Proving the ground-state spin of a seven-site cluster with nine bonds as the repulsion varies

The seven sites have one orbital each, and the nine bonds are 1–2–…–7, 1–6, 2–5 and 3–6. The Hamiltonian is H = −t Σ hᵢⱼ + U Σ nᵢ↑nᵢ↓, where hᵢⱼ = Σσ (c†ᵢσ cⱼσ + h.c.) hops along a bond. Here t = 1, so energies are in units of t.

E(S) is the finite model's lowest energy with six electrons and total spin S. Which spin is lowest at each point of 8 ≤ U ≤ 24?

Lower bounds are rounded down, intervals where the spin is proved are rounded inwards, and those that contain a crossing outwards. Percentages come from the printed intervals.

The one-electron levels are ±2.809, ±0.886, ±0.568 and 0, so six free electrons close a shell below a gap of 0.568. Values on a grid prove nothing in between, but each E is a minimum of functions linear in U, and so is concave. It therefore lies above the chord through any two lower bounds, between their points, and below the straight line ⟨H(U)⟩ of any one trial state, whose slope is that state's number of doubly occupied sites. The lower bounds below come from verified Cholesky factorizations (the numbers of multiplets are 490 for S = 0 and 588 for S = 1; 1.5 s in all), and the lines from the lowest state at each point, rounded upwards.

U | E(0) ≥ | line above E(0) | E(1) ≥ | line above E(1) | other spins ≥
8 | −3.8930 | −5.2344 + 0.1677U | −3.8535 | −5.1563 + 0.1629U | −3.5891
10 | −3.6184 | −4.7333 + 0.1115U | −3.5897 | −4.6513 + 0.1062U | −3.3902
12 | −3.4322 | −4.3634 + 0.0777U | −3.4133 | −4.2899 + 0.0731U | −3.2560
14 | −3.2993 | −4.0949 + 0.0569U | −3.2889 | −4.029 + 0.0529U | −3.1615
16 | −3.2000 | −3.8941 + 0.0434U | −3.1971 | −3.8348 + 0.0399U | −3.0927
20 | −3.0615 | −3.6143 + 0.0277U | −3.0713 | −3.5658 + 0.0248U | −3.0035
24 | −2.9695 | −3.4285 + 0.0192U | −2.9905 | −3.3823 + 0.0164U | −2.9528

The lines above E(1) from U = 20 and 24 meet at U ≈ 21.845, at a height of −3.0240. The nearest rival chord, under E(0), is at −3.0191 there and clears both ends too, so S = 1 on that whole interval. Between U = 16 and 14, the chord under E(1) minus the line −3.8941 + 0.0434U above E(0) goes from 0.0026 to −0.0024, which gives S = 0 from 16 down to 14.96. Between U = 20 and 16, the chord under E(0) minus the line −3.5658 + 0.0248U above E(1) goes from 0.0083 to −0.0310, which gives S = 1 from 20 down to 19.16. The points were chosen one at a time, each near the middle of a stretch that was still open, skipping any where the two lowest E(S) nearly tie numerically at both ends. Using every interval's chords and the lines from its two ends, they decide this much:

point added | proved | share of the range left open
8 and 24 | S = 0 on (8, 8.34); S = 1 on (23.54, 24) | 95%
16 | S = 0 on (8, 8.45) and (15.94, 16.14); S = 1 on (22.46, 24) | 86%
12 | S = 0 on (8, 8.68), (11.46, 12.74) and (15.76, 16.14); S = 1 on (22.46, 24) | 76%
20 | S = 0 on (8, 8.68), (11.46, 12.74) and (15.76, 16.21); S = 1 on (19.16, 24) | 55%
14 | S = 0 on (8, 8.68), (11.46, 14.85) and (14.96, 16.21); S = 1 on (19.16, 24) | 37%
10 | S = 0 on (8, 14.85) and (14.96, 16.21); S = 1 on (19.16, 24) | 19%

The singlet and the triplet cross somewhere in 16.21 ≤ U ≤ 19.16. At U = 16 their lines' slopes are 0.0434 and 0.0399, so raising U favours the triplet.